Charge transfer with three strictly correlated electrons on 8 sites of a triangular lattice

A finite lattice model has three electrons, at most one per site. Along two unit vectors at 60°, the sites are A (2,0), B (3,0), C (1,1), D (2,1), E (0,2), F (1,2), G (2,2), H (2,3):

    A B
   C D
  E F G
       H

The Coulomb pair energy 120/r is rounded to w = 120, 69, 60, 45, 40 at squared distances r² = 1, 3, 4, 7, 9. For 0 ≤ x ≤ 0.8 the mean occupations are ρ = A 0.4, B 0.8 − x, C 0.25, D 1 − x, E 0.05 + x, F 0.2, G 0.2 + x, H 0.1. A plan is a mixture of configurations (lists of occupied sites) with these means, and V(x) is the least mean repulsion of any plan.

The pair energies are
    B   C   D   E   F   G   H
A 120 120 120  60  69  60  40
B      69 120  45  60  69  45
C         120 120 120  69  45
D              69 120 120  60
E                 120  60  45
F                     120  69
G                         120

Lower bounds. For a potential u on the sites, let c be the least of repulsion minus summed u over the 56 configurations. Averaging over a plan gives V(x) ≥ c + Σ u_i ρ_i(x), a line of slope u_E + u_G − u_B − u_D. Each u below is optimal at the stated x, and a configuration that attains c is in brackets.
1. At x = 0, u = (135, 140, 84, 191, 9, 75, 80, 0) has c = 360 − 466 = −106 (ABD) and Σuρ = 409.45 − 242x, so V ≥ 303.45 − 242x.
2. At x = 0.8, u = (6, 0, 75, 75, 66, 126, 126, 51) has c = 180 − 198 = −18 (AEG) and Σuρ = 154.95 + 117x, so V ≥ 136.95 + 117x.
3. Lines 1 and 2 cross at x ≈ 0.46, where u = (69, 60, 59, 138, 23, 89, 75, 0) has c = 309 − 296 = 13 (ADF) and Σuρ = 262.3 − 100x, so V ≥ 275.3 − 100x.
4. Lines 1 and 3 cross at x ≈ 0.20, where u = (131, 122, 98, 182, 23, 89, 80, 0) has c = 249 − 342 = −93 (ABF) and Σuρ = 391.45 − 201x, so V ≥ 298.45 − 201x.
5. Lines 2 and 3 cross at x ≈ 0.64, where u = (39, 15, 99, 108, 48, 117, 75, 0) has c = 180 − 162 = 18 (AEG) and Σuρ = 201.15, so V ≥ 219.15.
6. Lines 1 and 4 cross at x ≈ 0.12, where u = (131, 131, 89, 182, 14, 80, 80, 0) has c = 249 − 342 = −93 (ABF) and Σuρ = 394.15 − 219x, so V ≥ 301.15 − 219x.
7. Lines 3 and 4 cross at x ≈ 0.23, where u = (74, 65, 79, 163, 23, 89, 80, 0) has c = 309 − 326 = −17 (ADF) and Σuρ = 299.3 − 125x, so V ≥ 282.3 − 125x.
8. Lines 3 and 5 cross at x ≈ 0.56, where u = (66, 42, 99, 135, 48, 117, 75, 0) has c = 309 − 318 = −9 (ADF) and Σuρ = 260.55 − 54x, so V ≥ 251.55 − 54x.
9. Lines 2 and 5 cross at x ≈ 0.70, where u = (6, 0, 75, 75, 42, 102, 102, 27) has c = 180 − 150 = 30 (AEG) and Σuρ = 141.75 + 69x, so V ≥ 171.75 + 69x.
10. Lines 4 and 7 cross at x ≈ 0.21, where u = (93, 84, 98, 182, 23, 89, 80, 0) has c = 309 − 364 = −55 (ADF) and Σuρ = 345.85 − 163x, so V ≥ 290.85 − 163x.
11. Lines 3 and 7 cross at x = 0.28, where u = (74, 65, 59, 143, 23, 89, 80, 0) has c = 309 − 306 = 3 (ADF) and Σuρ = 274.3 − 105x, so V ≥ 277.3 − 105x.
12. Lines 3 and 8 cross at x ≈ 0.52, where u = (66, 57, 84, 135, 48, 117, 75, 0) has c = 309 − 318 = −9 (ADF) and Σuρ = 268.8 − 69x, so V ≥ 259.8 − 69x.
13. Lines 5 and 9 cross at x ≈ 0.69, where u = (21, 15, 81, 90, 48, 117, 75, 0) has c = 180 − 144 = 36 (AEG) and Σuρ = 171.45 + 18x, so V ≥ 207.45 + 18x.

Upper bounds. At both ends, and wherever the highest line changes, a plan attains it:
x = 0: 0.25 BCD + 0.2 ABD + 0.2 ADG + 0.2 BDF + 0.1 BDH + 0.05 BDE costs 0.25·309 + 0.2·360 + 0.2·300 + 0.2·300 + 0.1·225 + 0.05·234 = 303.45.
Lines 1 and 6, x = 2.3/23 = 0.1: 0.25 BCD + 0.2 ADG + 0.2 BDF + 0.15 BDE + 0.1 ABG + 0.1 ADH costs 0.25·309 + 0.2·300 + 0.2·300 + 0.15·234 + 0.1·249 + 0.1·220 = 279.25.
Lines 6 and 4, x = 2.7/18 = 0.15: 0.25 ADG + 0.2 BDE + 0.15 BCD + 0.15 BDF + 0.1 ADH + 0.1 BCG + 0.05 ABF costs 0.25·300 + 0.2·234 + 0.15·309 + 0.15·300 + 0.1·220 + 0.1·207 + 0.05·249 = 268.3.
Lines 4 and 10, x = 7.6/38 = 0.2: 0.25 BDE + 0.2 ADG + 0.2 BCG + 0.1 ADF + 0.1 ADH + 0.1 BDF + 0.05 BCD costs 0.25·234 + 0.2·300 + 0.2·207 + 0.1·309 + 0.1·220 + 0.1·300 + 0.05·309 = 258.25.
Lines 10 and 7, x = 8.55/38 = 0.225: 0.275 BDE + 0.225 BCG + 0.2 ADG + 0.125 ADF + 0.075 ADH + 0.075 BDF + 0.025 CDH costs 0.275·234 + 0.225·207 + 0.2·300 + 0.125·309 + 0.075·220 + 0.075·300 + 0.025·225 = 254.175.
Lines 7 and 11, x = 5/20 = 0.25: 0.25 BCG + 0.25 BDE + 0.15 ADF + 0.15 ADG + 0.1 ADH + 0.05 BDF + 0.05 DEG costs 0.25·207 + 0.25·234 + 0.15·309 + 0.15·300 + 0.1·220 + 0.05·300 + 0.05·249 = 251.05.
Lines 11 and 3, x = 2/5 = 0.4: 0.25 BCG + 0.2 DEG + 0.15 ADF + 0.15 AEG + 0.1 ADH + 0.1 BDE + 0.05 BDF costs 0.25·207 + 0.2·249 + 0.15·309 + 0.15·180 + 0.1·220 + 0.1·234 + 0.05·300 = 235.3.
Lines 3 and 12, x = 15.5/31 = 0.5: 0.25 AEG + 0.25 BCG + 0.2 DEG + 0.15 ADF + 0.1 DEH + 0.05 BDF costs 0.25·180 + 0.25·207 + 0.2·249 + 0.15·309 + 0.1·174 + 0.05·300 = 225.3.
Lines 12 and 8, x = 8.25/15 = 0.55: 0.25 AEG + 0.25 DEG + 0.2 BCG + 0.1 ADF + 0.1 DEH + 0.05 AFG + 0.05 BCF costs 0.25·180 + 0.25·249 + 0.2·207 + 0.1·309 + 0.1·174 + 0.05·249 + 0.05·249 = 221.85.
Lines 8 and 5, x = 32.4/54 = 0.6: 0.3 AEG + 0.3 DEG + 0.1 AFG + 0.1 BCF + 0.1 BCG + 0.05 CDH + 0.05 DEH costs 0.3·180 + 0.3·249 + 0.1·249 + 0.1·249 + 0.1·207 + 0.05·225 + 0.05·174 = 219.15.
Lines 5 and 13, x = 11.7/18 = 0.65: 0.35 AEG + 0.35 DEG + 0.1 BCG + 0.1 CFH + 0.05 AFG + 0.05 BCF costs 0.35·180 + 0.35·249 + 0.1·207 + 0.1·234 + 0.05·249 + 0.05·249 = 219.15.
Lines 13 and 9, x = 35.7/51 = 0.7: 0.4 AEG + 0.3 DEG + 0.1 CFG + 0.1 CFH + 0.05 BCG + 0.05 BEG costs 0.4·180 + 0.3·249 + 0.1·309 + 0.1·234 + 0.05·207 + 0.05·174 = 220.05.
Lines 9 and 2, x = 34.8/48 = 0.725: 0.4 AEG + 0.275 DEG + 0.125 CFG + 0.075 BEG + 0.075 CFH + 0.025 CEG + 0.025 CGH costs 0.4·180 + 0.275·249 + 0.125·309 + 0.075·174 + 0.075·234 + 0.025·249 + 0.025·234 = 221.775.
x = 0.8: 0.4 AEG + 0.2 DEG + 0.15 EFG + 0.1 CEG + 0.1 CGH + 0.05 CFG costs 0.4·180 + 0.2·249 + 0.15·300 + 0.1·249 + 0.1·234 + 0.05·309 = 230.55.
Mixing neighbouring plans attains it in between, so V is exact throughout. Its greatest sag below its end-to-end chord is 32.59, and relative to that the largest gap was 116% with 2 lines, 23% with 3 or 4, 6.4% with 5 to 7, 3.3% with 8 and 2.0% with 9 to 12.

At a kink two potentials are optimal, so their difference stops a combination of counts n from fluctuating:
x | slope | in every optimal plan
0.1 | −242 → −219 | 14n(BD) + 9n(A) + 5n(GH) = 28, and also n(ABD) = 2
0.15 | −219 → −201 | n(CEF) − n(B) = 0
0.2 | −201 → −163 | n(AB) = 1
0.225 | −163 → −125 | n(EFGH) = 1
0.25 | −125 → −105 | n(CD) = 1
0.4 | −105 → −100 | n(CEFH) = 1
0.5 | −100 → −69 | 31n(F) + 28n(CE) + 3n(GH) = 31, and also n(CEF) = 1
0.55 | −69 → −54 | n(C) − n(B) = 0
0.6 | −54 → 0 | n(ABD) = 1
0.65 | 0 → 18 | n(ACD) = 1
0.7 | 18 → 69 | 14n(GH) + 3n(CE) = 17
0.725 | 69 → 117 | n(EFGH) = 2
For any bias b between −54 and 0, V(x) − bx is least at x = 0.6.